The binding threshold of a well with an algebraic tail in two dimensions

(a) A particle in two dimensions has H = −∇² + V with V = gP and P = 1/(1 + r²)² − (5/2)/(1 + r²)³ (ħ²/2m = 1). Enclose the coupling g* > 0 above which it has a negative level with angular momentum ℓ = 1.
(b) As in (a), with P = 1/(1 + r²)² − 3/(1 + r²)³.

Bounds are rounded outwards (lower ones down, upper ones up). Gaps and percentages come from the rounded numbers as printed.

(a) Writing ψ = re^(iθ)f(r) makes f a radial function in 4 dimensions, with ∇²f = f″ + 3f′/r and weight r³. Put y = 1/(1 + r²) ∈ (0, 1], so that y′ = −2ry², r² = 1/y − 1 and P = y² − 5y³/2. For real W(r), integrating ‖f′ + Wf‖² by parts gives H = A†A + U, with A = d/dr + W and U = V + div W − W², where div W = W′ + 3W/r. As A†A ≥ 0, H ≥ inf U, and a number lies under U if the difference can be written with no negative term. If U ≥ 0 at some g, nothing binds there or at any smaller g.

At g = 14, W = r(2y + 4y²) has
  div W = 4y + 4y² + 16y³ and W² = 4y + 12y² − 16y⁴
  U = 6y² − 19y³ + 16y⁴ = 16y²(y − 19/32)² + 23y²/64 ≥ 0
so g* ≥ 14.

At g = 15, W = r(5y/3 + 16y²/3 − 4y³/3) has
  div W = 10y/3 + 10y²/3 + 24y³ − 8y⁴ and W² = 25y/9 + 15y² + 56y³/9 − 344y⁴/9 + 16y⁵ − 16y⁶/9
  U = 5y/9 + 10y²/3 − 355y³/18 + 272y⁴/9 − 16y⁵ + 16y⁶/9 = y(y − 2/3)²[(1 − y)[y(320/27 − 16y/9) + 16/27] + 117/178] + (2116/21627)y(y − 1/46)² ≥ 0
so g* ≥ 15.

Take f = (1 + y)φ with φ = y². Averaging over the normalized φ², ⟨yⁿ⁺¹⟩/⟨yⁿ⟩ = (n + 2)/(n + 4), so ⟨y⟩ = 1/2, ⟨y²⟩ = 3/10, ⟨y³⟩ = 1/5, ⟨y⁴⟩ = 1/7 and ⟨y⁵⟩ = 3/28. Then
  kinetic = ⟨16y + 32y² − 12y³ − 36y⁴⟩ = 8 + 48/5 − 12/5 − 36/7 = 352/35
  potential/g = ⟨y² − y³/2 − 4y⁴ − 5y⁵/2⟩ = 3/10 − 1/10 − 4/7 − 15/56 = −179/280
so it binds once g > (352/35)/(179/280) = 2816/179, and g* ≤ 2816/179 < 15.74.

So 15.00 ≤ g* ≤ 15.74, a gap of 4.8% of g* itself. Numerically (uncertified) g* ≈ 15.481. On the same scale the lower bounds 14.00 and 15.00 miss it by 9.6% and 3.1%, and the upper by 1.7%.

(b) Put y = 1/(1 + r²) ∈ (0, 1], so that y′ = −2ry², r² = 1/y − 1 and P = y² − 3y³.

At g = 19/2, W = r(2y + 3y²) has
  div W = 4y + 4y² + 12y³ and W² = 4y + 8y² − 3y³ − 9y⁴
  U = 11y²/2 − 27y³/2 + 9y⁴ = 9y²(y − 3/4)² + 7y²/16 ≥ 0
so g* ≥ 19/2.

At g = 10, W = r(2y + 4y² − y³) has
  div W = 4y + 4y² + 18y³ − 6y⁴ and W² = 4y + 12y² − 4y³ − 20y⁴ + 9y⁵ − y⁶
  U = 2y² − 8y³ + 14y⁴ − 9y⁵ + y⁶ = y²(1 − y)[(9/2)(y − 2/3)² + y²(7/2 − y)] ≥ 0
so g* ≥ 10.

Take f = (1 + y)φ with φ = y². Averaging over the normalized φ², ⟨yⁿ⁺¹⟩/⟨yⁿ⟩ = (n + 2)/(n + 4), so ⟨y⟩ = 1/2, ⟨y²⟩ = 3/10, ⟨y³⟩ = 1/5, ⟨y⁴⟩ = 1/7 and ⟨y⁵⟩ = 3/28. Then
  kinetic = ⟨16y + 32y² − 12y³ − 36y⁴⟩ = 8 + 48/5 − 12/5 − 36/7 = 352/35
  potential/g = ⟨y² − y³ − 5y⁴ − 3y⁵⟩ = 3/10 − 1/5 − 5/7 − 9/28 = −131/140
so it binds once g > (352/35)/(131/140) = 1408/131, and g* ≤ 1408/131 < 10.75.

So 10.00 ≤ g* ≤ 10.75, a gap of 7.2% of g* itself. Numerically (uncertified) g* ≈ 10.413. On the same scale the lower bounds 9.50 and 10.00 miss it by 8.8% and 4.0%, and the upper by 3.2%.